Choosing moments to bound the energy of a seven-site cluster with 12 bonds in the Hubbard model

The seven sites have one orbital each, and the 12 bonds are 1–2–3–4–5, 6–7, 1–3, 1–7, 2–4, 2–5, 2–6, 3–5 and 3–6. The Hamiltonian is H = −Σ tᵢⱼhᵢⱼ + U Σ nᵢ↑nᵢ↓, where hᵢⱼ = Σσ (c†ᵢσ cⱼσ + h.c.) hops along a bond. The hopping tᵢⱼ is 0.5 on 2–4, 2–5, 3–4 and 3–5, and 1 on the other bonds, with U = 6.

E₀ is the lowest energy of this finite lattice model with seven electrons. Which of 10 families of constraints raise a lower bound on it most?

Bounds are rounded outwards (lower ones down, upper ones up), and in the table of candidates, shares between 1.5% and 2% are rounded down. Unless stated otherwise, gaps and percentages come from the printed numbers.

The one-electron levels are −3.103, −1.146, 0 (twice), 1 (twice) and 2.249, so seven free electrons leave an open shell, with three in the two orbitals at 0, at a total of −8.50. With the interaction, the best determinant found gives E₀ ≤ −2.3383, and a Lanczos vector of spin 1/2 over 1225 determinants gives E₀ ≤ −2.9357. Their difference, 0.5974, serves as the correlation energy.

A ground state chosen with total Sᶻ = ½ makes the matrix ⟨A†B⟩ positive semidefinite for A, B in any list of operators, and has ⟨A†(Σnᵢ − 7)⟩ = ⟨A†(Sᶻ − ½)⟩ = 0, so the least ⟨H⟩ under these conditions is a lower bound. The first list has 1, cᵢσ, nᵢ, nᵢ↑nᵢ↓, cᵢ↑cᵢ↓, the spins Sᵢ and their adjoints. Averaging over the eight permutations of the sites that preserve H leaves 120 unknown moments, and the bound is −7.8250. No state has the optimal moments found. They make site 4 empty, single and double with probabilities p₀ = 0.000, p₁ = 1.000 and p₂ = 0.000, for which Cauchy–Schwarz limits √(⟨h₂₄⟩² + ⟨h₃₄⟩² + ⟨h₄₅⟩²) to √(8p₁)(√p₀ + √p₂) = 0.00, yet they have √(0.103² + 0.103² + 1.926²) = 1.93.

At site 1 the equations of motion are
  [c₁↑, H] = −c₂↑ − c₃↑ − c₇↑ + 6n₁↓c₁↑,
  [n₁↓c₁↑, H] = 6n₁↓c₁↑ − (n₁↓c₂↑ − S⁻₁c₂↓ + c†₂↓c₁↑c₁↓) − (n₁↓c₃↑ − S⁻₁c₃↓ + c†₃↓c₁↑c₁↓) − (n₁↓c₇↑ − S⁻₁c₇↓ + c†₇↓c₁↑c₁↓).
They suggest some of these 10 candidates, each taken together with adjoints, spin-rotated images and i ↔ j:
- Hubbard operators: nᵢ↓cᵢ↑ on the 7 sites
- spin-flip hops: c†ᵢ↑cⱼ↓ on the 12 bonds
- singlet pairs: cᵢ↑cⱼ↓ − cᵢ↓cⱼ↑ on the 12 bonds
- spin-dressed electrons: Sᶻᵢcⱼ↑ + S⁻ᵢcⱼ↓ on the 12 bonds
- charge-dressed electrons: nᵢcⱼ↑ on the 12 bonds
- spin-3/2 operators: S⁺ᵢcⱼ↓ on the 12 bonds
- electron triples: cᵢ↑cᵢ↓cⱼ↑ on the 12 bonds
- distant spin dressings: Sᶻᵢcₖ↑ + S⁻ᵢcₖ↓ on the 7 pairs i, k two bonds apart
- distant pair dressings: c†ₖ↓cᵢ↑cᵢ↓ on the 7 pairs i, k two bonds apart
- three-site density matrices: ρ ⪰ 0 on the 21 connected triples

Each round tries every candidate left. The table gives the share of the remaining gap that it closes, and the best is kept. A row ends when its family is kept. We stop after six rounds. Figures for sets whose bounds aren't printed use unrounded values.

candidate | round 1 | round 2 | round 3 | round 4 | round 5 | round 6
Hubbard operators | 80%
spin-flip hops | 5% | 0% | 11% | 1.5% | 1% | 1%
singlet pairs | 58% | 4% | 0% | 0% | 1% | 1.5%
spin-dressed electrons | 0% | 78%
charge-dressed electrons | 63% | 17% | 10% | 15% | 15% | 15%
spin-3/2 operators | 0% | 1% | 44% | 20% | 21%
electron triples | 0% | 0% | 0.3% | 0.2% | 1% | 1.8%
distant spin dressings | 0% | 21% | 63%
distant pair dressings | 3% | 2% | 2% | 4% | 7% | 8%
three-site density matrices | 74% | 64% | 55% | 23%

round | added | moments | largest block | seconds for the kept set | E₀ ≥ | gap/correlation energy
1 | Hubbard operators | 168 | 11 | 0.07 | −3.9250 | 166%
2 | spin-dressed electrons | 392 | 16 | 0.2 | −3.1503 | 36%
3 | distant spin dressings | 600 | 21 | 0.5 | −3.0153 | 13%
4 | three-site density matrices | 1222 | 21 | 1.8 | −2.9970 | 10%
5 | spin-3/2 operators | 1437 | 29 | 3.5 | −2.9839 | 8.1%
6 | charge-dressed electrons | 1728 | 37 | 5.6 | −2.9766 | 6.8%

The spin-dressed electrons work together with the Hubbard operators: they raise the bound by under 0.001 in round 1, but by 0.7747 in round 2. Once the Hubbard operators are in, the gain from three-site density matrices falls from 3.621 to 0.629. Leaving one family out of the final set multiplies its gap by 15 (Hubbard operators), 6.6 (spin-dressed electrons), 1.56 (distant spin dressings), 1.35 (three-site density matrices), 1.27 (spin-3/2 operators) and 1.18 (charge-dressed electrons).

Here are some uncertified moments of the optima found, beside the symmetry-averaged trial state's. Spin correlations are left out where the energy needn't fix them yet.

moment | round 1 | round 2 | round 6 | trial state
⟨n₁⟩ | 0.997 | 1.001 | 0.992 | 0.986
⟨n₂⟩ | 0.998 | 1.005 | 1.016 | 1.028
⟨n₄⟩ | 1.008 | 0.995 | 0.991 | 0.988
⟨n₇⟩ | 0.994 | 0.999 | 1.002 | 0.997
⟨n₁↑n₁↓⟩ | 0.056 | 0.057 | 0.054 | 0.053
⟨n₂↑n₂↓⟩ | 0.061 | 0.063 | 0.061 | 0.062
⟨n₄↑n₄↓⟩ | 0.046 | 0.044 | 0.044 | 0.043
⟨n₇↑n₇↓⟩ | 0.044 | 0.047 | 0.048 | 0.040
⟨h₁₂⟩ | 0.618 | 0.532 | 0.547 | 0.593
⟨h₁₇⟩ | 0.723 | 0.686 | 0.641 | 0.598
⟨h₂₃⟩ | 0.685 | 0.498 | 0.276 | 0.055
⟨h₂₄⟩ | 0.299 | 0.170 | 0.171 | 0.164
⟨h₄₅⟩ | 0.951 | 1.058 | 1.083 | 1.112
⟨S₁·S₂⟩ | – | −0.268 | −0.284 | −0.350
⟨S₁·S₇⟩ | – | −0.407 | −0.346 | −0.357
⟨S₂·S₃⟩ | – | −0.136 | 0.024 | 0.204
⟨S₂·S₄⟩ | – | −0.038 | −0.007 | 0.001

The mean occupations per one-electron orbital, each rounded on its own, are:

level | round 1 | round 2 | round 6 | trial state
−3.103 | 1.909 | 1.756 | 1.741 | 1.731
−1.146 | 1.597 | 1.564 | 1.543 | 1.516
0.000 | 1.060 | 1.092 | 1.045 | 1.025
1.000 | 0.594 | 0.611 | 0.664 | 0.716
2.249 | 0.185 | 0.276 | 0.299 | 0.272

With the multipliers checked in interval arithmetic, the families kept give −2.9766 ≤ E₀ ≤ −2.9357. For other values of U, here is the bracket with the first list and Hubbard operators, and the share of it that one more family closes.

U | −8 | −2 | 1 | 2 | 4 | 8 | 16
E₀ ≤ | −28.202 | −12.624 | −6.901 | −5.599 | −3.828 | −2.351 | −1.272
E₀ ≥ | −29.470 | −13.026 | −7.052 | −6.070 | −4.802 | −3.286 | −1.917
spin-flip hops | 2% | 19% | 3% | 0% | 0% | 0% | 0%
singlet pairs | 0% | 0% | 0% | 7% | 5% | 2% | 0.1%
spin-dressed electrons | 16% | 30% | 76% | 80% | 74% | 81% | 86%
charge-dressed electrons | 39% | 49% | 47% | 30% | 18% | 16% | 13%
spin-3/2 operators | 7% | 7% | 7% | 2% | 1% | 1% | 1%
electron triples | 0% | 0% | 0% | 0% | 0% | 0% | 0%
distant spin dressings | 13% | 27% | 47% | 35% | 23% | 19% | 11%
distant pair dressings | 19% | 27% | 27% | 9% | 3% | 1% | 0.2%
three-site density matrices | 59% | 64% | 68% | 66% | 59% | 66% | 68%